Five impenetrable particles of unequal masses

Point particles of masses 1, 1, 4, 4 and 6 keep that order in a hard box of length 1. H = −Σ(1/mᵢ)∂ᵢ², and ψ vanishes at every contact, so this is a billiard in a 5-simplex. Bound its ground energy E, in units of π².

Bounds are rounded outwards (lower ones down, upper ones up). Percentages come from the printed bounds.

Equal masses m are free fermions with E = 55/m, and adding mass lowers E, so 55/6 ≤ E ≤ 55.

Let s₀, …, s₅ be the gaps. Their product φ is positive, and its local energy Hφ/φ, whose minimum is a lower bound (Barta), is 2/(s₀s₁) + 2/(s₁s₂) + 1/(2s₂s₃) + 1/(2s₃s₄) + 1/(3s₄s₅). Apply AM–GM with the weights (8, 7, 3, 4, 4)/26. The resulting monomial is least at s = (8, 15, 10, 7, 8, 4)/52, so π²E ≥ 8×26³/(4⁴·7¹⁴·8²⁴·10¹⁰·12³·15¹⁵·16⁴·24⁴)^(1/26), or E ≥ 15.38.

Dropping the kinetic energy of every (k + 1)-th particle turns it into a wall that may stand anywhere. A block between walls costs e/length², and by Hölder the blocks together cost at least (Σ∛e)³. Unequal blocks are triangles and tetrahedra, certified by finite elements. Their e and all cube roots are rounded down.

k | frozen particles | blocks' masses and e | cost
1 | 1, 3, 5 | (1) 1; (4) 1/4 | (1 + 0.629)³ ≥ 4.322
1 | 2, 4 | (1) 1; (4) 1/4; (6) 1/6 | (1 + 0.629 + 0.550)³ ≥ 10.34
2 | 1, 4 | (1, 4) 2.812; (6) 1/6 | (1.411 + 0.550)³ ≥ 7.541
2 | 2, 5 | (1) 1; (4, 4) 5/4 | (1 + 1.077)³ ≥ 8.960
2 | 3 | (1, 1) 5; (4, 6) 1.031 | (1.709 + 1.010)³ ≥ 20.10
3 | 1, 5 | (1, 4, 4) 6.327 | (1.849)³ ≥ 6.321
3 | 2 | (1) 1; (4, 4, 6) 3.062 | (1 + 1.452)³ ≥ 14.74
3 | 3 | (1, 1) 5; (4, 6) 1.031 | (1.709 + 1.010)³ ≥ 20.10
3 | 4 | (1, 1, 4) 9.474; (6) 1/6 | (2.115 + 0.550)³ ≥ 18.92

Each particle moves in k of its k + 1 rows, so E ≥ 4.322 + 10.34 ≥ 14.66, E ≥ (7.541 + 8.960 + 20.10)/2 ≥ 18.30 and E ≥ (6.321 + 14.74 + 20.10 + 18.92)/3 ≥ 20.02. From above, try Πsᵃ, with a power a for each gap.

gap | adjacent Σ1/m | a | Σ(1/m)/(2a − 1) | mean s
s₀ | 1 | 3/2 | 1/2 | 4/23.5 = 0.170
s₁ | 1 + 1 = 2 | 2 | 2/3 | 5/23.5 = 0.213
s₂ | 1 + 1/4 = 5/4 | 7/4 | 1/2 | 4.5/23.5 = 0.191
s₃ | 1/4 + 1/4 = 1/2 | 5/4 | 1/3 | 3.5/23.5 = 0.149
s₄ | 1/4 + 1/6 = 5/12 | 5/4 | 5/18 | 3.5/23.5 = 0.149
s₅ | 1/6 | 1 | 1/6 | 3/23.5 = 0.128

With Σ(2a + 1) = 23.5 and the fourth column's sum, Dirichlet's integral gives π²E ≤ 22.5×21.5×(22/9)/4. A polynomial factor improves on it:

degree | terms | E ≤ | excess over 20.10 | time
0 | 1 | 29.96 | 49% | 5 ms
1 | 6 | 28.82 | 43% | 5 ms
2 | 21 | 27.26 | 36% | 6 ms
3 | 56 | 26.37 | 31% | 9 ms

So 20.10 ≤ E ≤ 26.37, where the lower bound is the cost of freezing particle 3, since each row is a bound by itself. The last trial state has the mean gaps (0.182, 0.232, 0.199, 0.145, 0.137, 0.105).